Lower bounds from spin-reflection positivity for a C₁₁H₁₁ radical with one square in the Hubbard model

The molecule is C₁₁H₁₁, with the SMILES [CH2]C=CC(C=C)=CC1=CC=C1. Its 11 carbons, numbered in that order, have one π orbital each, and the 11 bonds are 1–2–3–4–5–6, 7–8–9–10–11, 4–7 and 8–11. The Hamiltonian is H = −t Σ hᵢⱼ + U Σ nᵢ↑nᵢ↓, where hᵢⱼ = Σσ (c†ᵢσ cⱼσ + h.c.) hops along a bond. Here t = 1 and U = 4, so energies are in units of t.

E(M) is the lowest energy of this finite lattice model with 11 π electrons and Sᶻ = M, that is, with total spin at least M. We certify these energies and the spin gap.

Bounds are rounded outwards (lower ones down, upper ones up), unless marked ≈. Differences and percentages come from the printed numbers, and errors marked < are rounded up.

Atoms 1, 3, 5, 7, 9 and 11 form one sublattice, against five in the other, and we start from half the difference, M = 1/2. Exchange particles and holes for the down spins, with a sign on one sublattice. A state becomes a 462×462 matrix W, indexed by the occupations a of six up electrons and b of six down holes. H acts as L(W) = TW + WT + D∘W, where T is the spinless hopping, ∘ multiplies entries, and D(a, b) = 24 − 4a·b. The cross term is minus a Gram matrix.

Replacing a Hermitian W by |W| can't raise that term and changes no other, so some lowest state has W₀ ⪰ 0 (Lieb). If W ≻ 0 and L(W) ⪰ eW, then E(1/2) tr(W₀W) = tr(W₀L(W)) ≥ e tr(W₀W). This matrix form of Barta's bound needs only 462×462 factorizations for 213,444 amplitudes. The Hückel levels are ±2.240, ±1.884, ±1.289, ±0.819, ±0.317 and 0. W = 1 has L(W) = 2T, so the lowest six give e ≈ 2×(−6.549) = −13.098. The best determinant found gives −5.00448 and a converged Lanczos vector −6.05354. Errors below are measured from the latter, as shares of the correlation energy between the two, 1.04906.

The matrix exp(−βT) is a projected spin-density-wave state, and multiplying its entries by exp(−gD), a Gutzwiller factor, keeps it positive. With tr W² = 1 and δ = 10⁻⁷ added to the diagonal, the largest e and the Rayleigh quotient bracket E(1/2) (a dash is below −100):

β | g = 0 | g = 0.05 | g = 0.1 | g = 0.2 | g = 0.3
0.3 | [−7.9, −4.6] | [−8.5, −4.1] | [−9.1, −3.7] | [−10.2, −2.7] | [−11.0, −1.9]
0.5 | [−19, −5.25] | [−7.3, −5.23] | [−7.6, −4.9] | [−8.9, −3.9] | [−10.0, −2.9]
0.7 | [−55, −5.06] | [−16.0, −5.47] | [−6.88, −5.50] | [−8.0, −4.8] | [−9.3, −3.7]
1.5 | [–, −3.6] | [−49, −4.7] | [−19, −5.52] | [−7.9, −5.77] | [−8.3, −4.9]
3 | [–, −2.8] | [−67, −4.1] | [−30, −5.10] | [−14.6, −5.73] | [−11.9, −5.18]
10 | [–, −2.6] | [−93, −3.9] | [−67, −4.8] | [−60, −5.57] | [−54, −5.13]

The best lower bound here, at β = 0.7 and g = 0.1, errs by 79%, and the best upper bound, at β = 1.5 and g = 0.2, by 27%. Lanczos vectors grown from W = 1 needn't be positive, so δ is tuned for their lower bounds.

steps | least eigenvalue of W | δ | E(1/2) ≥ | error | E(1/2) ≤ | error
4 | −0.02 | 0.1 | −8.67 | 249% | −5.156 | 86%
8 | −0.01 | 0.1 | −8.10 | 195% | −5.872 | 17%
12 | −0.01 | 0.1 | −9.63 | 341% | −6.012 | 4.0%
16 | −0.002 | 0.03 | −9.20 | 300% | −6.040 | 1.3%
24 | −5×10⁻⁴ | 0.01 | −8.61 | 244% | −6.05310 | 0.042%
32 | −3×10⁻⁵ | 3×10⁻⁴ | −6.67 | 59% | −6.05351 | 0.0029%
48 | 10⁻⁶ | 10⁻⁵ | −6.131 | 7.4% | −6.05354 | <0.0010%

After 112 Lanczos steps, W's eigenvalues begin 0.668, 0.323, 0.260, 0.246 and 0.222. With δ = 10⁻⁹ it proves −6.05355 ≤ E(1/2) ≤ −6.05354, in 2.5 s. Other sectors go the same way.

M | size of W | free electrons | E(M) ≥ | E(M) ≤ | E(M) − E(M − 1)
1/2 | 462 | −13.098 | −6.0536 | −6.0535 | –
3/2 | 330 | −12.464 | −5.6693 | −5.6692 | [0.3842, 0.3844]
5/2 | 165 | −10.826 | −4.9438 | −4.9437 | [0.7254, 0.7256]
7/2 | 55 | −8.248 | −3.7918 | −3.7917 | [1.1519, 1.1521]
9/2 | 11 | −4.480 | −2.0335 | −2.0334 | [1.7582, 1.7584]
11/2 | 1 | 0.000 | 0.0000 | 0.0000 | [2.0334, 2.0335]

So the ground state is a doublet, and the lowest state of higher spin is 0.3842 to 0.3844 above it, against 0.634 for free electrons.